Free energy of the spin-½ XY ferromagnet in a field on the medial bow-tie lattice with two types of bond at T = 3

The infinite medial bow-tie lattice has sites A to E in each cell (x,y). With a bare letter meaning cell 0, the bonds of type 1 are the translates of A–B, A–C, A–D(0,−1), A–E(0,−1), B–C, B–D, C–E and D–E; those of type 2 are the translates of B–C(−1,0) and D–E(−1,0). Each site has Pauli matrices X, Y, Z, and H is the sum of −XᵢXⱼ − YᵢYⱼ over bonds of type 1, −2 XᵢXⱼ − 2 YᵢYⱼ over bonds of type 2 and −3 Zᵢ over sites. Bound f = −T ln tr e^(−H/T) per site.

Bounds are rounded outwards (lower ones down, upper ones up). Gaps and their scale Δ come from the printed numbers, and Δ is rounded up.

Cover the lattice with copies of a tile of N sites. The product of their Gibbs states gives Nf ≤ −T ln tr e^(−H_tile/T) + ⟨cut bonds⟩ (Gibbs–Bogoliubov). For a lower bound, put bonds related by H's symmetries in one class, and divide each coupling in the tile by the share of its class that the tiles keep. H is then the mean of that tiling's symmetric images, and as f is concave in H, Nf is at least the scaled tile's free energy.

The tile 1 = A, 2 = C, 3 = E, 4 = B(1,0), 5 = D(1,0) has these levels, with Sᶻ = ΣZᵢ/2.
Sᶻ = ±1/2: the characteristic polynomial has the factor E⁸ − 132E⁶ + 4112E⁴ − 26560E² + 11776, and the levels are −9.447, −5.850, −2.840, −0.692, 0 (×2), 0.692, 2.840, 5.850, 9.447
Sᶻ = ±3/2: on ↑↑↑↑↓, ↑↑↑↓↑, ↑↑↓↑↑, ↑↓↑↑↑, ↓↑↑↑↑, [0, −2, −4, 0, 0; −2, 0, 0, −4, 0; −4, 0, 0, −2, 0; 0, −4, −2, 0, −2; 0, 0, 0, −2, 0] gives −6.175, −2.424, 0, 2.424, 6.175
Sᶻ = ±5/2: 0
These are without the field, which adds −6 Sᶻ.
With them unrounded, the trace is e^(5.06) + e^(5) + e^(4.15) + e^(3.81) + e^(3) + … ≈ 498.8, and the cut bonds average zero, so f ≤ −3.7273. It lacks a class of bond, and so gives no lower bound.

These are the bounds from the tiles found to keep the most squared coupling, with times that leave out that search.
N | bonds kept | f ≥ | f ≤ | time
5 | 5 of 10 | – | −3.7273 | 0.01 s
10 | 14 of 20 | −4.2076 | −3.8136 | 0.2 s

Now order the sites by y, then x, then letter. Give each a shield, a few earlier sites, and let h be its bonds to earlier sites plus its field. By strong subadditivity, f is at least the mean over sites of ⟨h⟩ − T[S(site and shield) − S(shield)]. Each term alone is at least −T ln λmax(R), where R is e^(−h/T) traced over the site.
A has the earlier neighbours E(0,−1), D(0,−1), and R has eigenvalues 3.086, 3.475, 3.817, 4.206. Its shield then grows by C(−1,0), E(−1,0).
B has the earlier neighbours A, C(−1,0), and R has eigenvalues 3.366, 4.181, 5.091, 5.906. Its shield then grows by E(−1,0), D(1,−1).
C has the earlier neighbours B, A, and R has eigenvalues 3.086, 3.475, 3.817, 4.206. Its shield then grows by E(−1,0), D(1,−1).
D has the earlier neighbours B, E(−1,0), and R has eigenvalues 3.366, 4.181, 5.091, 5.906. Its shield then grows by C, D(−1,0).
E has the earlier neighbours D, C, and R has eigenvalues 3.086, 3.475, 3.817, 4.206. Its shield then grows by D(1,−1), E(1,−1).
So −(3/5) ln(4.206 × 5.906 × 4.206 × 5.906 × 4.206) gives f ≥ −4.72. The Markov entropy decomposition instead minimizes that mean over density matrices that agree wherever their images under H's symmetries overlap, with shields grown to k sites. Its gap to the best tiling's f ≤ −3.8136 is given relative to Δ = 1.91, the most that the best lower bound lets f lie below −T ln 2.
k | unknown averages | f ≥ | gap/Δ | time
2 | 31 | −4.1088 | 15% | 0.3 s
3 | 142 | −4.0208 | 11% | 0.5 s
4 | 561 | −3.9871 | 9.1% | 2 s

These are some uncertified averages in the density matrices that attain those bounds, with a dash where none of them holds the sites.
average | k = 2 | k = 3 | k = 4
⟨XX⟩ on A, B | 0.306 | 0.276 | 0.254
⟨XX⟩ on B, C | 0.330 | 0.289 | 0.264
⟨XX⟩ on B, D | 0.336 | 0.264 | 0.257
⟨XX⟩ on B, C(−1,0) | 0.399 | 0.395 | 0.374
⟨Z⟩ on A | 0.576 | 0.585 | 0.596
⟨Z⟩ on B | 0.490 | 0.509 | 0.518
⟨XX⟩ on A, C(−1,0) | 0.376 | 0.253 | 0.178
⟨XX⟩ on E(0,−1), C(−1,0) | – | 0.394 | 0.187
⟨XX⟩ on D(0,−1), C(−1,0) | – | 0.307 | 0.138

For comparison, the high-temperature series −T ln 2 − (77/10)T⁻¹ − (4/5)T⁻² + (2357/60)T⁻³ is no bound. It is set beside the bounds on f here.
T | k = 3 ≥ | tiles ≤ | series
12 | −8.948 | −8.894 | −8.942
6 | −5.338 | −5.228 | −5.283
3 | −4.021 | −3.813 | −3.280
3/2 | −3.705 | −3.376 | 5.111
3/4 | −3.694 | −3.256 | 80.907